The best order of 9 unequal parallel dipoles in a linear harmonic trap

9 classical particles move on the x axis: 5 of kind A (moment q = 1, trap energy 0.5x² − 0.5x), 2 of kind B (moment q = 2, trap energy x² + 0.2x), 1 of kind C (moment q = 3, trap energy 1.5x² + 0.3x) and 1 of kind D (moment q = 4, trap energy 2x² + 0.4x). A pair at distance r adds qq′/r³. Find the order in the ground state, and enclose its energy E₀.

Bounds, including the cost of other orders, are rounded outwards (lower ones down, upper ones up), and the closest rival's energy down and its slack up. Percentages come from the printed bounds.

In a fixed order each pair energy is convex in x′ − x, so it lies above its tangent at trial positions, a constant force 3qq′/r⁴. The particles then decouple. With G the net force on one from the others and the linear term, minimizing kx²/2 − Gx, where k = q, gives E ≥ E_trial − Σ (kx − G)²/(2k) for that whole order. Take BBCDAAAAA at −3.403, −2.208, −1.032, 0.276, 1.322, 2.083, 2.864, 3.697, 4.645. For each later particle, a row gives the distance, the pair energy and the force on that particle.
B₁ | 1.195, 2.344, 5.885 | 2.371, 0.4501, 0.57 | 3.679, 0.1607, 0.131 | 4.725, 0.019, 0.012 | 5.486, 0.0121, 0.007 | 6.267, 0.0081, 0.004 | 7.1, 0.0056, 0.002 | 8.048, 0.0038, 0.001
B₂ | 1.176, 3.6892, 9.411 | 2.484, 0.522, 0.63 | 3.53, 0.0455, 0.039 | 4.291, 0.0253, 0.018 | 5.072, 0.0153, 0.009 | 5.905, 0.0097, 0.005 | 6.853, 0.0062, 0.003
C₃ | 1.308, 5.3624, 12.299 | 2.354, 0.23, 0.293 | 3.115, 0.0993, 0.096 | 3.896, 0.0507, 0.039 | 4.729, 0.0284, 0.018 | 5.677, 0.0164, 0.009
D₄ | 1.046, 3.4951, 10.024 | 1.807, 0.6779, 1.126 | 2.588, 0.2308, 0.268 | 3.421, 0.0999, 0.088 | 4.369, 0.048, 0.033
A₅ | 0.761, 2.2691, 8.945 | 1.542, 0.2727, 0.531 | 2.375, 0.0746, 0.094 | 3.323, 0.0273, 0.025
A₆ | 0.781, 2.0992, 8.063 | 1.614, 0.2378, 0.442 | 2.562, 0.0595, 0.07
A₇ | 0.833, 1.7301, 6.231 | 1.781, 0.177, 0.298
A₈ | 0.948, 1.1737, 3.714
particle | G | kx | slack
B₁ | −6.812 | −6.806 | 9.0×10⁻⁶
B₂ | −4.43 | −4.416 | 4.9×10⁻⁵
C₃ | −3.073 | −3.096 | 8.8×10⁻⁵
D₄ | 1.121 | 1.104 | 3.6×10⁻⁵
A₅ | 1.273 | 1.322 | 0.0012
A₆ | 2.117 | 2.083 | 0.00058
A₇ | 2.885 | 2.864 | 0.00022
A₈ | 3.666 | 3.697 | 0.00048
A₉ | 4.653 | 4.645 | 3.2×10⁻⁵
The rows' pair energies sum to 3.0034 + 4.3132 + 5.7872 + 4.5517 + 2.6437 + 2.3965 + 1.9071 + 1.1737, and the trap adds 34.3451. The minimum for BBCDAAAAA is therefore in [60.1189, 60.1216].

trial for BBCDAAAAA | lower | upper | gap/E₀
equal spacing 1 from −3.1, matched to the equilibrium | −112 | 68 | 299%
equilibrium rounded to 0.1 | 49 | 61 | 20%
equilibrium rounded to 0.01 | 60.01 | 60.13 | 0.20%
equilibrium rounded to 0.001 | 60.1189 | 60.1216 | 0.0045%

The closest rival, BBDCAAAAA, taken at −3.36, −2.16, −0.9, 0.4, 1.37, 2.13, 2.91, 3.74, 4.68, has the unbalanced forces −0.039, −0.107, 0.083, 0.117, 0.153, −0.089, −0.102, −0.114, 0.107, so it can't go below its energy less its slack, 60.367 − 0.040 = 60.327. Certifying all 1512 orders at their equilibria, in interval arithmetic, took 3.6 s. The table has the lowest 14 and the highest two.
rank | order | spacings | E, at least
1 | BBCDAAAAA | 1.20, 1.18, 1.31, 1.05, 0.76, 0.78, 0.83, 0.95 | 60.1215
2 | BBDCAAAAA | 1.20, 1.26, 1.30, 0.97, 0.76, 0.78, 0.83, 0.95 | 60.366
3 | BCBDAAAAA | 1.32, 1.15, 1.19, 1.04, 0.76, 0.78, 0.83, 0.95 | 60.794
4 | ABBDCAAAA | 1.11, 1.10, 1.22, 1.30, 1.00, 0.80, 0.84, 0.96 | 61.041
5 | ABBCDAAAA | 1.11, 1.09, 1.13, 1.30, 1.08, 0.80, 0.85, 0.96 | 61.15
6 | BBDACAAAA | 1.20, 1.26, 1.02, 0.94, 0.99, 0.79, 0.84, 0.95 | 61.18
7 | BCDBAAAAA | 1.33, 1.35, 1.18, 0.87, 0.75, 0.77, 0.83, 0.94 | 61.21
8 | BBCADAAAA | 1.19, 1.17, 0.96, 1.01, 1.07, 0.80, 0.84, 0.96 | 61.25
9 | ABCDBAAAA | 1.12, 1.21, 1.32, 1.19, 0.90, 0.79, 0.84, 0.95 | 61.31
10 | ABCBDAAAA | 1.11, 1.21, 1.12, 1.18, 1.08, 0.80, 0.84, 0.96 | 61.50
11 | BBADCAAAA | 1.18, 0.91, 1.03, 1.30, 1.00, 0.79, 0.84, 0.96 | 61.51
12 | BABDCAAAA | 1.01, 0.93, 1.21, 1.30, 1.00, 0.80, 0.84, 0.96 | 61.63
13 | ABDCBAAAA | 1.12, 1.30, 1.30, 1.11, 0.90, 0.79, 0.84, 0.95 | 61.72
14 | BBACDAAAA | 1.18, 0.91, 0.96, 1.29, 1.08, 0.80, 0.84, 0.96 | 61.74
1511 | DAAAAABBC | 1.04, 0.71, 0.68, 0.67, 0.67, 0.79, 0.97, 1.17 | 86.18
1512 | CAAAAABBD | 1.00, 0.72, 0.69, 0.67, 0.67, 0.78, 0.95, 1.20 | 86.79
The first equilibrium's energy is at most 60.1216. So 60.1215 ≤ E₀ ≤ 60.1216, and the ground state is BBCDAAAAA. Any other order costs at least 0.24 more, about 0.40% of E₀.